Josephson array at offset charge 1/4 on the body-centred cubic lattice: moment bootstrap

On the infinite body-centred cubic lattice, each site has a phase θ and an integer charge n = −i∂/∂θ. A site has 8 neighbours. With ν = n − 1/4 and θ_ij = θ_i − θ_j,
H = ½ Σ ν_i² − 0.1 Σ_⟨ij⟩ cos θ_ij.
Bound the ground-state energy per site, e.

Bounds and proved ranges are rounded outwards (lower ends down, upper ends up). Gaps come from the rounded bounds.

A first lower bound is an uncertainty relation. Let C + iS = 0.1 Σ_j exp i(θ − θ_j) around a site, so that C² + S² ≤ 0.64. For A = ν − i(0.6)S, A†A ≥ 0 reads ν² ≥ 0.6C − 0.36S². A site's energy is at least ½ν² − ½C ≥ 0.18C² − 0.2C − 0.1152, so e ≥ −0.171. Using instead ν² ≥ 1/16 and C ≤ 0.8 gives −0.36875.

Trial states give the upper bounds −0.0256 from a mean-field product with ⟨n⟩ = 0.20 and |⟨exp iθ⟩| = 0.64; −0.0270 from a product of clusters of 4 sites.

The bootstrap works with the moments of a large periodic lattice's ground state, which stays a ground state when averaged over the space group, complex conjugation and the global phase. Let 1 be a neighbour of site 0, with a prime for another such neighbour, and average over the choices. Products are Weyl-ordered. Then
e = ½⟨ν²⟩ − 0.4⟨cos(θ₀ − θ₁)⟩.
Minimizing this under constraints that the ground state obeys gives a lower bound. For any operators O, the matrix ⟨O†O′⟩ is positive (positivity), and ⟨[H, O]⟩ = 0 (stationarity). As no O can lower the energy, the matrix G(O, O′) = ½⟨O†[H, O′] + O′†[H, O]⟩ is positive too (stability). For example,
⟨[H, ν₀ exp i(θ₀ − θ₁)]⟩ = −0.05 − 0.35⟨cos(θ₁ − θ₁′)⟩ − ⟨ν₀ν₁ cos(θ₀ − θ₁)⟩ + ⟨ν₀² cos(θ₀ − θ₁)⟩ + 0.05⟨cos(2θ₀ − 2θ₁)⟩ + 0.35⟨cos(2θ₀ − θ₁ − θ₁′)⟩ = 0
G(exp(iθ), exp(iθ)) = 1/2 + ⟨ν⟩
G(exp(−iθ), exp(−iθ)) = 1/2 − ⟨ν⟩
G(exp i(θ₀ − θ₁), exp i(θ₀ − θ₁)) = 1

The first rung is positivity for the operators 1, ν₀, and ν_j and exp ±iθ_0j for the 8 neighbours j of site 0. Later rungs add stationarity and stability, which grow with the moments in use, and these groups of operators (not counting any that the first rung has):
phases (9 operators): exp iθ within one step
two-step (108 operators): exp iθ_ik for two-step paths ijk that contain site 0
doubles (16 operators): exp 2iθ_ij on bonds at site 0
kicks (100 operators): exp iθ_i times 1, ν_i, ν_j or exp iθ_ij, and adjoints, on the same bonds
currents (32 operators): ν_i exp ±iθ_ij there
integers: ⟨O†N(N − 1)O′⟩ is positive for phase factors O, as N = n₀ or n₀ + n_j is a whole number
Each dual certificate is checked in interval arithmetic. Its residual is controlled by a priori bounds from ⟨ν²⟩ ≤ 0.87, which holds because e is at most the energy of n = 0.

Each row keeps the earlier constraints. Where there was a choice, the first column shows the gap that each candidate would leave, and the best was taken. Gaps to −0.0270 are relative to the best trial state's gain over the state n = 0, which is 1/32 + 0.0270 ≈ 0.0583.
gap if added | added | moments | largest matrix | e ≥ | gap | seconds (other candidates excluded)
– | first rung | 18 | 26 | −0.1260 | 170% | 0.02
phases 170%, two-step 120%, doubles 113%, kicks 80%, currents 80%, integers 164%, stationarity 170%, stability 170% | kicks | 67 | 50 | −0.0734 | 80% | 0.1
phases 80%, two-step 79%, doubles 80%, currents 79%, integers 65%, stationarity 77%, stability 80% | integers | 120 | 50 | −0.0647 | 65% | 0.1
phases 65%, two-step 63%, doubles 65%, currents 61%, stationarity 63%, stability 65% | currents | 123 | 58 | −0.0624 | 61% | 0.2
phases 61%, two-step 45%, doubles 58%, stationarity 57%, stability 61% | two-step | 660 | 166 | −0.0533 | 45% | 2
phases 45%, doubles 44%, stationarity 43%, stability 45% | stationarity | 660 | 166 | −0.0523 | 43% | 2
phases 43%, doubles 42%, stability 43% | doubles | 696 | 182 | −0.0514 | 42% | 3
phases 42%, stability 42% | phases | 696 | 182 | −0.0514 | 42% | 3
– | stability | 757 | 182 | −0.0514 | 42% | 3
The last rung has 20 stationarity equations. Its gap is 61% without currents, 61% without integers, 57% without two-step, 44% without stationarity, 43% without doubles and still 42% without any one of phases, kicks or stability.

Some optimal moments of the first and last rungs follow. They are uncertified, and quantities at an optimum use their unrounded values. Extremizing a moment on the last rung, with the energy held below the best trial state's, proves a range for it. A dash marks a first-rung moment that isn't in e.
moment | first rung | last rung | proved range
⟨ν⟩ | – | −0.06 | −0.21 to 0.15
⟨ν²⟩ | 0.15 | 0.27 | 0.16 to 0.40
⟨cos(θ₀ − θ₁)⟩ | 0.50 | 0.47 | 0.26 to 0.56
⟨ν₀ν₁⟩ | – | −0.02 | −0.12 to 0.07
⟨cos(2θ₀ − 2θ₁)⟩ | – | 0.04 | −0.05 to 0.11
The mean charge ⟨n⟩ = ⟨ν⟩ + 1/4 is strictly between 0 and 1, which excludes a Mott insulator of integer filling. In all, −0.0514 ≤ e ≤ −0.0270. Fitted to the last rung's moments, the operator A ≈ ν₀ + 0.062 − 0.15i Σ_j sin θ_0j + 0.052i Σ_j sin 2θ_0j has ⟨A†A⟩ = 0.0082 before rounding, against 0.27 for its first term alone, so its square is a nearly tight constraint.

With kicks, integers, currents, two-step and stationarity added, at other Josephson couplings:
factor | e ≥ | trial state's e | ⟨ν⟩
1/4 | 0.02980 | 0.03001 | −0.2507 to −0.2464
1/2 | 0.0202 | 0.0264 | −0.27 to −0.07
2 | −0.272 | −0.235 | −0.28 to 0.26
4 | −0.814 | −0.774 | −0.28 to 0.28